Temple's bound for LiHeH₄⁸⁺ as a piece of the triangular lattice

Nuclei 1–6, of charges 1, 1, 1, 2, 1, 3, are fixed in the xy plane at (0,0), (2,0), (3,1), (5,1), (6,2) and (7,1), with x in units of 0.4 and y in units of 0.4√3. An electron in ℝ³, at distances r₁, …, r₆ from them, has H = −½Δ − 1/r₁ − 1/r₂ − 1/r₃ − 2/r₄ − 1/r₅ − 3/r₆ in atomic units. We enclose its ground energy E from a trial function's mean ⟨H⟩ and variance σ².

Bounds are rounded outwards (lower ones down, upper ones up), and gaps come from the printed numbers. Each basis's ⟨H⟩ and Eckart's numerator are rounded up, and ρ and Eckart's denominator down.

The point group is Cs, and no two sites are equivalent. The distances, which the sums use unrounded, are
site | to 1 | to 2 | to 3 | to 4 | to 5 | to 6 | others' charge/distance, summed | ⟨H⟩ in its 1s orbital
1 | 0 | 0.8 | 1.39 | 2.12 | 2.77 | 2.88 | 4.32 | −4.19
2 | 0.8 | 0 | 0.8 | 1.39 | 2.12 | 2.12 | 5.83 | −5.12
3 | 1.39 | 0.8 | 0 | 0.8 | 1.39 | 1.6 | 7.07 | −5.79
4 | 2.12 | 1.39 | 0.8 | 0 | 0.8 | 0.8 | 7.44 | −8.77
5 | 2.77 | 2.12 | 1.39 | 0.8 | 0 | 0.8 | 7.80 | −5.90
6 | 2.88 | 2.12 | 1.6 | 0.8 | 0.8 | 0 | 5.19 | −9.59

The ground state has no node, so the group leaves it unchanged, and all trial functions below are invariant too. If ρ is at most the next level of that symmetry, then ⟨(H−E)(H−ρ)⟩ ≥ 0, so E ≥ ⟨H⟩ − σ²/(ρ − ⟨H⟩) once ⟨H⟩ < ρ. Birman–Schwinger with N Sturmian shells on each of the 6 sites and a bounded tail certifies these floors under the first three such levels:
N | lowest | second | third | time
2 | −13.1 | −9.95 | −7.80 | 40 ms
4 | −10.9 | −8.06 | −6.11 | 60 ms
6 | −10.5 | −7.70 | −5.88 | 0.1 s
8 | −10.4 | −7.58 | −5.82 | 0.5 s
10 | −10.29 | −7.536 | −5.801 | 2.3 s
So take ρ = −7.54.

As a first trial function u, add up
−e^(−r₃²) + e^(−8r₃²);
3e^(−r₄²) + 5e^(−8r₄²);
2e^(−8r₅²);
2e^(−r₆²) + 10e^(−8r₆²).
With T = −½Δ and V = T − H, normalized u has ⟨T⟩ = 3.28, ⟨V⟩ = 13.03, ‖Tu‖² = 40.3, 2⟨Tu,Vu⟩ = 142.0 and ⟨V²⟩ = 218.4. So ⟨H⟩ is in [−9.76, −9.75] and σ² = ‖Hu‖² − ⟨H⟩² ≈ 40.3 − 142.0 + 218.4 − 95.1, from unrounded integrals, is at most 21.7, which gives E ≥ −9.76 − 21.7/2.21 ≥ −19.6.

Now give each site Gaussians with exponents 0.2×2.5ʲ, j = 0–31 for s, 1–10 for p, 1–6 for d and 2–4 for f, and keep their combinations of that symmetry; the interval integrals take 17 s. Temple uses the Ritz vector, and Lehmann's bound is Temple's maximized over the basis, which grows in j or in angular momentum, whichever gives the smaller σ². The split is the percentage of σ² within 0.04 of a site, from 0.04 to 0.4, and beyond 0.4 (uncertified).
basis | size | ⟨H⟩ | σ² ≤ | split | Temple | Lehmann | its gap/(−E)
s, j≤3 | 24 | −9.816 | 18.7 | 37/53/10 | −18.04 | −15.25 | 53%
s, j≤6 | 42 | −10.15 | 13.6 | 81/16/3 | −15.4 | −12.8 | 26%
s, j≤10 | 66 | −10.163 | 3.49 | 72/15/13 | −11.50 | −11.00 | 8.2%
s, j≤15 | 96 | −10.163 | 1.24 | 22/42/36 | −10.64 | −10.55 | 3.8%
sp, j≤15 | 216 | −10.2329 | 0.329 | 80/13/7 | −10.356 | −10.329 | 0.94%
sp, j≤20 | 246 | −10.2329 | 0.0934 | 30/45/25 | −10.268 | −10.263 | 0.29%
spd, j≤20 | 354 | −10.23455 | 0.0287 | 92/5/3 | −10.2453 | −10.2444 | 0.096%
spd, j≤25 | 384 | −10.23455 | 0.00538 | 57/27/16 | −10.2366 | −10.2362 | 0.016%
spd, j≤31 | 420 | −10.234555 | 0.00285 | 19/51/30 | −10.23562 | −10.23529 | 0.0072%
spdf, j≤31 | 492 | −10.234578 | 0.000772 | 39/35/26 | −10.23487 | −10.23478 | 0.0020%
In the last row Temple's bound is 0.000772/2.69 ≈ 0.00029 under ⟨H⟩, and beats the Sturmian floor −10.29.

Raising the top exponent from 1.8×10⁷ to 1.8×10⁹ divides σ² by 5.3 and lifts Temple's bound by 0.0087, while the unrounded ⟨H⟩ moves by less than 10⁻⁹. A missing cusp costs variance in proportion to (charge × ψ)² at the site. The best ψ has |ψ| = 0.0029 at {1}, |ψ| = 0.029 at {2}, |ψ| = 0.16 at {3}, |ψ| = 1.3 at {4}, |ψ| = 0.52 at {5} and |ψ| = 2.5 at {6}, which, counting every site, predicts shares of <1%, <1%, <1%, 11%, <1% and 89%; within 0.04 of the sites, the row spd, j≤20 has <1%, <1%, <1%, 10%, <1% and 89%. In the row s, j≤6, Lehmann's vector cuts Temple's error, measured from −10.234578, 2.0-fold although only 66% of it is the wanted state; 32% is the last row's second Ritz state, at −7.49.

Leaving out some of the 492 functions moves the two unrounded bounds as follows:
left out | ⟨H⟩ rises by | Lehmann falls by
j>10 | 4.9×10⁻⁵ | 0.51
exponents up to 0.5 | 2.6×10⁻⁵ | 9.0×10⁻⁵
p | 0.0037 | 0.049
d | 0.0011 | 0.013
f | 2.3×10⁻⁵ | 0.00051
those on {1} | 2.8×10⁻⁷ | 4.6×10⁻⁶
those on {2} | 9.5×10⁻⁶ | 0.00017
those on {3} | 0.00026 | 0.0020
those on {4} | 0.048 | 0.070
those on {5} | 0.0031 | 0.064
those on {6} | 0.29 | 0.21

With ρ = −9.95 from N = 2, Temple's last gap would be 0.0027 in place of 0.00029. Lehmann's method with two levels under ρ = −5.81 gives E ≥ −10.23470. Its floor for the second level of this symmetry, with the second Ritz value, puts that level in [−7.48644, −7.48627], which is [2.74813, 2.74843] above E. By Eckart's inequality, at most (⟨H⟩ − E)/(ρ − E) ≤ 0.00013/2.69 ≤ 4.9×10⁻⁵ of the last Ritz vector's squared norm lies outside the true state. Altogether −10.2347 ≤ E ≤ −10.234578.